A particle in a convex octagon

The vertices are A(0, 0), B(2, 0), C(7, 2), D(8, 3), E(7, 4), F(3, 7), G(1, 7) and H(0, 6). Bound the lowest eigenvalue λ of the continuum −∇² with hard walls.

Bounds are rounded outwards (lower ones down, upper ones up), and mean energies are rounded up. Gaps and errors come from the printed bounds.

Each side has a linear function d that vanishes on it, and a point's distance from it is d/|∇d|.

side | function | length | value at (3, 3) | length/distance
AB | d₁ = y | 2 | 3 | 2/3
BC | d₂ = 5y + 4 − 2x | √29 | 13 | 29/13
CD | d₃ = y + 5 − x | √2 | 5 | 2/5
DE | d₄ = 11 − x − y | √2 | 5 | 2/5
EF | d₅ = 37 − 3x − 4y | 5 | 16 | 25/16
FG | d₆ = 7 − y | 2 | 4 | 1/2
GH | d₇ = x + 6 − y | √2 | 6 | 1/3
HA | d₈ = x | 6 | 3 | 2

The area is S = 38.5, the perimeter P = 24.628, and the last column adds up to Q = 8.0933. As 4d₂ + 5d₅ + 23d₈ = 201, the inradius is R ≤ 201/(4√29 + 25 + 23) ≤ 2.891. With j = 2.4048255… the first zero of J₀, the classical inequalities for convex regions give:

name | inequality | bound
Hersch | λ ≥ (π/2R)² | 0.2952
Makai | λ ≥ (πP/4S)² | 0.2524
Faber–Krahn | λ ≥ πj²/S | 0.4719
Pólya–Szegő | λ ≤ j²Q/2S | 0.6079
Pólya | λ ≤ (πP/2S)² | 1.010

Next, |∇ψ|² = (1/6)(∂xψ − 2∂yψ)² + (1/2)(∂xψ)² + (1/3)(∂xψ + ∂yψ)². The longest chords in these directions are (37/12)×(1, −2) (between G and (49/12, 5/6)), 8×(1, 0) (between D and (0, 3)) and (37/7)×(1, 1) (between A and (37/7, 37/7)). On a chord t×v, the squared derivative along v costs at least π²/t², so λ ≥ π²(24/1369 + 1/128 + 49/4107) ≥ 0.3678.

Barta's bound is the infimum of −∇²φ/φ for a positive φ. With φ = d₁^0.6 d₂^0.4 d₃^0.6 d₄^0.5 d₅^0.5 d₆^0.5 d₇^0.1 d₈^0.9 that ratio is

0.24/d₁² + 6.96/d₂² + 0.48/d₃² + 0.5/d₄² + 6.25/d₅² + 0.25/d₆² + 0.18/d₇² + 0.09/d₈² − 2.4/(d₁d₂) − 0.72/(d₁d₃) + 0.6/(d₁d₄) + 2.4/(d₁d₅) + 0.6/(d₁d₆) + 0.12/(d₁d₇) − 3.36/(d₂d₃) + 1.2/(d₂d₄) + 5.6/(d₂d₅) + 2/(d₂d₆) + 0.56/(d₂d₇) + 1.44/(d₂d₈) + 0.6/(d₃d₅) + 0.6/(d₃d₆) + 0.24/(d₃d₇) + 1.08/(d₃d₈) − 3.5/(d₄d₅) − 0.5/(d₄d₆) + 0.9/(d₄d₈) − 2/(d₅d₆) − 0.1/(d₅d₇) + 2.7/(d₅d₈) − 0.1/(d₆d₇) − 0.18/(d₇d₈).

Exact Bernstein coefficients on 29 triangles show it to be at least 0.39. At (3.3, 3.2), where d = (3.2, 13.4, 4.9, 4.5, 14.3, 3.8, 6.1, 3.3), it is 0.3908. This bound is below Faber–Krahn's.

Crouzeix–Raviart elements prove λ₂ ≥ 1.22, so Temple's bound is mean − variance/(1.22 − mean). The trial states are d₁d₂d₃d₄d₅d₆d₇d₈ times a polynomial. The mean energy and variance below belong to the polynomial that is best for Temple, and Rayleigh's upper bound has its own.

degree | terms | mean | variance | Temple | Rayleigh | gap/Rayleigh | time
0 | 1 | 0.6552 | 0.26032 | 0.1942 | 0.6552 | 70% | 10 ms
1 | 3 | 0.6155 | 0.2226 | 0.2472 | 0.6042 | 59% | 10 ms
2 | 6 | 0.6214 | 0.1966 | 0.2929 | 0.5646 | 48% | 20 ms
4 | 15 | 0.60044 | 0.15592 | 0.3487 | 0.5450 | 36% | 30 ms
6 | 28 | 0.5858 | 0.12274 | 0.3922 | 0.5389 | 27% | 40 ms
8 | 45 | 0.5717 | 0.09532 | 0.4246 | 0.5369 | 21% | 60 ms

Lehmann–Goerisch with 1011 quintic finite-element functions gives 0.5355017 ≤ λ ≤ 0.5355021. Measured from the latter, Temple's error at degree 8 is about 79 times Rayleigh's. At E, with 171.9°, ψ grows as r^1.05, but these polynomials as r².